H₂⁺ at a bond length of 2 in a spheroidal cavity, lowest σu state: finding a lower bound with a short, complete proof

An electron moves around two fixed nuclei on the z axis: A, of charge 1, at z = −1, and B, of charge 1, at z = 1. Its distances are a from A and b from B. A hard wall confines it to a + b ≤ 6. E is the lowest level with angular momentum 0 about the z axis that is odd in z. In atomic units, without the constant Coulomb energy between A and B,
  H = −∇²/2 + V, with V = −1/a − 1/b.
A large variational calculation gives a computed E, which guides the searches but is not used in the proofs. The task is to prove a lower bound without a basis set, and to find an upper bound.

The configurations are |a − b| ≤ 2 ≤ a + b ≤ 6. Let c = (a² + b² − 4)/(2ab), the cosine of the angle between the directions to A and B. Also z = (a² − b²)/4. The lowest state is unique and has no nodes beyond those that its symmetry forces, so it is χ times a function of a and b that is symmetric in a and b, where χ = z. As ∇²χ = 0, ∇²(χf) = χΔf, where Δf = ∇²f + 2∇χ·∇f/χ. Then
  |∇a|² = 1, |∇b|² = 1, ∇a·∇b = c, Δa = 2/(az) + 4/a, Δb = 4/b − 2/(bz).

The local energy of φ = χ exp(−S) is
  W = Hφ/φ = V + ΔS/2 − |∇S|²/2.
For any state ψ of this form, integration by parts gives ⟨ψ|H − W|ψ⟩ = ∫|∇ψ − ψ∇φ/φ|²/2 ≥ 0, so E ≥ inf W (Barta's inequality). Here S must be finite inside the region. It may have cusps, but no kink across a surface, which would add a delta function to W. To be checked by hand, the proof must be short, so allow at most 40 terms in the numerator of W minus a constant, as one fraction in a and b. Limits are for ε → 0⁺. Proved bounds are rounded outwards.

A beam search adds simple terms to S one at a time, within that limit, with constants sized from the variational calculation. At each step it keeps up to three forms of S, judged by their gap to the computed E and the length of the numerator, and in all it tries about 11. The steps below retrace the start of the winning form, and show in hindsight that all but the last fall short of the final bound. Each new term is compared with others that are picked afterwards, from those that do clearly worse, or from the best few of those that are too long for the search.

Start with S = α(a + b) + β ln(6 − a − b), for which
  W = α/(az) − α/(bz) + (2α − 1)/a + (2α − 1)/b − β/(az(6 − a − b)) + β/(bz(6 − a − b)) − 2β/(a(6 − a − b)) − 2β/(b(6 − a − b)) − β/(6 − a − b)² − βc/(6 − a − b)² − (α − β/(6 − a − b))² − c(α − β/(6 − a − b))².
A search over simple configurations finds a few that bound inf W from above.
  At a = 2 + ε, b = ε (at B), εW tends to C₁ = α − β/4 − 1, which must not be negative.
  At a = 3, b = 1 (on the axis, on the side of B), W is W₁ = −2α² + 2αβ − β²/2 + 7α/3 − 5β/3 − 4/3.
So inf W ≤ W₁ + 2C₁ = −2α² + 2αβ − β²/2 + 13α/3 − 13β/6 − 10/3 = −71/72 − (12α − 6β − 13)²/72. Whatever the coefficients, that is at most −0.98.

Some candidates for a term γf, with all the coefficients optimized (computed):
  f | terms in the numerator | best γ | inf W
  ln(11 − a − b) | 36 | 8.9 | −0.82
  1/(a + b) | 45 | −1.3 | −0.71
  (a + b)² | 36 | −0.066 | −0.75
  ln(10 + a² + b²) | 55 | −0.86 | −0.72
Another candidate within the limit, ln(a + b), does better at this step. But the winning form has f = (a + b)², for which Δf = −4a/(bz) + 4b/(az) + 20 + 8a/b + 8b/a + 4c, so that S = α(a + b) + β ln(6 − a − b) + γ(a + b)².
The winning form has one more term, (a − b)², which raises inf W to about −0.544 (computed). But no short proof is found beyond this step, so stop here.
This step's optimum has α ≈ 1.02, β ≈ −1.00 and γ ≈ −0.0664. To leave room to round the coefficients, aim for E ≥ −0.8.

Round the coefficients to fractions one at a time, optimizing the rest again. Repeat with larger denominators, and keep the shortest proof found. With S = 21(a + b)/20 − ln(6 − a − b) − 3(a + b)²/40,
  ∂S/∂a = 21/20 − 3(a + b)/20 + 1/(6 − a − b) = (146 − 39a − 39b + 3a² + 6ab + 3b²)/(20(6 − a − b))
  ∂S/∂b = 21/20 − 3(a + b)/20 + 1/(6 − a − b) = (146 − 39a − 39b + 3a² + 6ab + 3b²)/(20(6 − a − b))
  ΔS = 21/(10az) − 21/(10bz) + 3a/(10bz) + 21/(5a) − 3b/(10az) + 21/(5b) − 3/2 − 3a/(5b) − 3b/(5a) − 3c/10 + 2/(az(6 − a − b)) − 2/(bz(6 − a − b)) + 4/(a(6 − a − b)) + 4/(b(6 − a − b)) + 2/(6 − a − b)² + 2c/(6 − a − b)²
Multiply W + 0.8 by D = 800ab(6 − a − b)²(a + b), which is positive, one part at a time:
  D(V + 0.8) = −28800a² − 57600ab − 28800b² + 9600a³ + 51840a²b + 51840ab² + 9600b³ − 800a⁴ − 10880a³b − 20160a²b² − 10880ab³ − 800b⁴ + 640a⁴b + 1920a³b² + 1920a²b³ + 640ab⁴
  DΔS/2 = −140160 + 67840a + 67840b + 58080a² + 116160ab + 58080b² − 31440a³ − 94320a²b − 94320ab² − 31440b³ + 5280a⁴ + 21120a³b + 31680a²b² + 21120ab³ + 5280b⁴ − 300a⁵ − 1500a⁴b − 3000a³b² − 3000a²b³ − 1500ab⁴ − 300b⁵
  D|∇S|²/2 = ab(146 − 39a − 39b + 3a² + 6ab + 3b²)²(a + b) + (146 − 39a − 39b + 3a² + 6ab + 3b²)²(a + b)(−4 + a² + b²) + ab(146 − 39a − 39b + 3a² + 6ab + 3b²)²(a + b)
    = −85264a − 85264b + 45552a² + 91104ab + 45552b² + 11728a³ + 35184a²b + 35184ab² + 11728b³ − 10452a⁴ − 41808a³b − 62712a²b² − 41808ab³ − 10452b⁴ + 2361a⁵ + 11805a⁴b + 23610a³b² + 23610a²b³ + 11805ab⁴ + 2361b⁵ − 234a⁶ − 1404a⁵b − 3510a⁴b² − 4680a³b³ − 3510a²b⁴ − 1404ab⁵ − 234b⁶ + 9a⁷ + 63a⁶b + 189a⁵b² + 315a⁴b³ + 315a³b⁴ + 189a²b⁵ + 63ab⁶ + 9b⁷
  N = D(W + 0.8) = −140160 + 153104a + 153104b − 16272a² − 32544ab − 16272b² − 33568a³ − 77664a²b − 77664ab² − 33568b³ + 14932a⁴ + 52048a³b + 74232a²b² + 52048ab³ + 14932b⁴ − 2661a⁵ − 12665a⁴b − 24690a³b² − 24690a²b³ − 12665ab⁴ − 2661b⁵ + 234a⁶ + 1404a⁵b + 3510a⁴b² + 4680a³b³ + 3510a²b⁴ + 1404ab⁵ + 234b⁶ − 9a⁷ − 63a⁶b − 189a⁵b² − 315a⁴b³ − 315a³b⁴ − 189a²b⁵ − 63ab⁶ − 9b⁷
Using the symmetry, put a = 4 − v − 2w and b = 2 + v − 2w, with 0 ≤ v ≤ 1 and 0 ≤ w ≤ 1. Then
  N = 512wN₁
  N₁ = 245 − 1029w + 240vw + 1735w² − 120v²w − 160vw² − 1849w³ + 80v²w² + 1762w⁴ − 1152w⁵ + 288w⁶
    = 30(1 − w)(2 − 3w)² + 20(1 + 2w²)(1 − w)²(2 − 3w)² + w(1 − w)(600v + 76w³ + 33w⁴ + 240v³w⁵)/6 + 40vw(1 − v) + w(1 − v)(1 − w)(11 + 480v + 240w⁵ + 240vw⁵ + 240v²w⁵)/6 + (1 − w)⁴(270 + 175w + 321w² + 240w³)/6 + 131vw/6 + 109vw²/6
In the final forms, every term is a product of squares and of factors that are nonnegative in the allowed ranges, so W ≥ −0.8 everywhere, and E ≥ −0.8.

For an upper bound, try ψ = χP, with P equal to (6 − a − b) times a polynomial. With the parameters optimized (computed), a constant polynomial gives −0.125.
For one more term in it, eight candidates are tried. The best, and a few of those that do clearly worse, would give:
  (a + b)²: −0.368
  a⁴ + b⁴: −0.297
  a + b: −0.412
  a² + b²: −0.360
  (a − b)²: −0.125
Keep a + b.
The other seven are tried for the next term, and are listed in the same way:
  a³ + b³: −0.449
  a⁴ + b⁴: −0.445
  (a − b)²: −0.414
  (a + b)²: −0.467
  (a − b)⁴: −0.413
Keep (a + b)².

Take S = 0 and P = (34 + (a + b)² − 11a − 11b)(6 − a − b). By the variational principle E ≤ ⟨WP² + |∇P|²/2⟩/⟨P²⟩, where ⟨X⟩ is the mean of X with weight |χ|². Here
  W = V + ΔS/2 − |∇S|²/2 = −1/a − 1/b
  P² = 41616 − 40800a − 40800b + 16936a² + 33872ab + 16936b² − 3808a³ − 11424a²b − 11424ab² − 3808b³ + 489a⁴ + 1956a³b + 2934a²b² + 1956ab³ + 489b⁴ − 34a⁵ − 170a⁴b − 340a³b² − 340a²b³ − 170ab⁴ − 34b⁵ + a⁶ + 6a⁵b + 15a⁴b² + 20a³b³ + 15a²b⁴ + 6ab⁵ + b⁶
  |∇P|²/2 = −(100 − 34a − 34b + 3a² + 6ab + 3b²)²(2 + a + b)(2 − a − b)/(2ab)
Put a = λ + μ and b = λ − μ. The volume element times |χ|² is proportional to λ²μ²(λ² − μ²), with μ from −1 to 1 and λ from 1 to 3. Every integrand is then a polynomial.
With the exact means, ⟨P²⟩ ≈ 80.96 and ⟨WP² + |∇P|²/2⟩ ≈ −37.65, which proves E ≤ −0.465.

Together, −0.8 ≤ E ≤ −0.465, a window of 0.335.